One electron on the bare nuclei of CH₄OS (SMILES OCS)

The 7 nuclei of CH₄OS are fixed by this idealized Z-matrix, in bohr and degrees:
O1
C2 O1 2.65
S3 C2 3.4 O1 110
H4 O1 1.85 C2 105 S3 −45
H5 C2 2.05 O1 109 H4 80
H6 C2 2.05 O1 109 H4 −165
H7 S3 2.55 C2 96 O1 −65
One nonrelativistic electron in ℝ³ has H = −½Δ − Σ Zᵢ/rᵢ in atomic units. We enclose the deepest levels of this ion, CH₄OS³³⁺.

Bounds are rounded outwards (lower ones down, upper ones up). Percentages come from the printed numbers.

Near a nucleus Z, the other 6 attract by Φ + U₁ + U₂ + …, where the multipole Uₗ has the angular mean square (Mₗrˡ)²/(2l+1), so M₁ is the field. Its 1s level should be near e = −Z²/2 − Φ. Distances are shown rounded, but all sums use them unrounded.
S3: Φ = 8/4.97 + 6/3.4 + 1/4.87 + 1/4.62 + 1/4.52 + 1/2.55 ≈ 4.408, so e ≈ −132.408. The fields, 0.52 from C2, 0.32 from O1, 0.15 from H7, 0.049 from H6 and 2 more, combine to M₁ = 0.938; M₂ = 0.191 and M₃ = 0.060.

Cutting space into disjoint balls and their exterior, with Neumann conditions, lowers every level. For a nucleus alone in a ball of radius d, the slopes of hydrogen's regular s and p solutions at Zd give floors, in units of Z²: S (d = 1) has its first two levels above −0.501×256 and −0.126×256; O (d = 0.7) has no level under −0.503×64; C (d = 0.7) has no level under −0.522×36; H (d = 0.5) has no level under −3.056. In O1's ball the others attract by at most Σ Z/(distance − 0.7) ≈ 6/1.95 + 16/4.27 + 1/1.15 + 2×1/3.14 + 1/4.61, which rounds up to 8.6. The exterior's potential is harmonic, so it is lowest on some ball's surface. For each ball, here are that attraction, the floors under its first two levels, and the floor under the potential on its surface.
ball | others | first | second | surface
O1 | 8.6 | −40.8 | – | −20.1
C2 | 12.2 | −31.0 | – | −20.8
S3 | 6.0 | −134.3 | −38.3 | −22.0
H4 (the worst H) | 12.2 | −15.3 | – | −14.2
So at most one level lies under ρ = −40.8, set by O1's first level, and the ground energy is at least −134.3, against −578 for the united atom. The balls tried give no ρ a full hartree above the 1s levels of C and O, so those aren't enclosed.

With that count, Temple's lower bound lies about σ²/(−40.8 − e) under the energy of a trial function with variance σ². A plain 1s has σ² ≈ M₁²/Z² + 9M₂²/2Z⁴ + 45M₃²/Z⁶. The factor 1 + Σ Uₗ(1/(lZ²) + r/((l+1)Z)), over l ≤ L, cancels those multipoles and gains about 9M₁²/4Z⁴ + 15M₂²/2Z⁶ + 525M₃²/8Z⁸.
S3: σ² ≈ 0.938²/256 + 0.191²/14564 + 0.060²/372827 ≈ 0.0034, and with every remainder bounded it is at most 0.0035, costing 0.0035/91.6 = 3.8×10⁻⁵. Polarizing gains 3.0×10⁻⁵ + 1.6×10⁻⁸ + 5.5×10⁻¹¹, and leaves σ² ≤ 2.7×10⁻⁶, 1.7×10⁻⁸, 6.7×10⁻⁹ for L = 1, 2, 3.

Temple's and Ritz's bounds take 80 ms of interval arithmetic. The table has the level's enclosure without polarization, its widths before rounding as L grows, and the best enclosure.
level | near | L=0 | widths at L=1, 2, 3 | best | width/Φ
1 | S3 | [−132.408306, −132.408267] | 3×10⁻⁸, 2×10⁻¹⁰, 7×10⁻¹¹ | [−132.408298118, −132.408298117] | 2×10⁻⁸%

To more digits S3's e is in [−132.4082680, −132.4082679], so level 1 lies between 3.01×10⁻⁵ and 3.03×10⁻⁵ below it. The balls' −134.3 was 1.4% too low.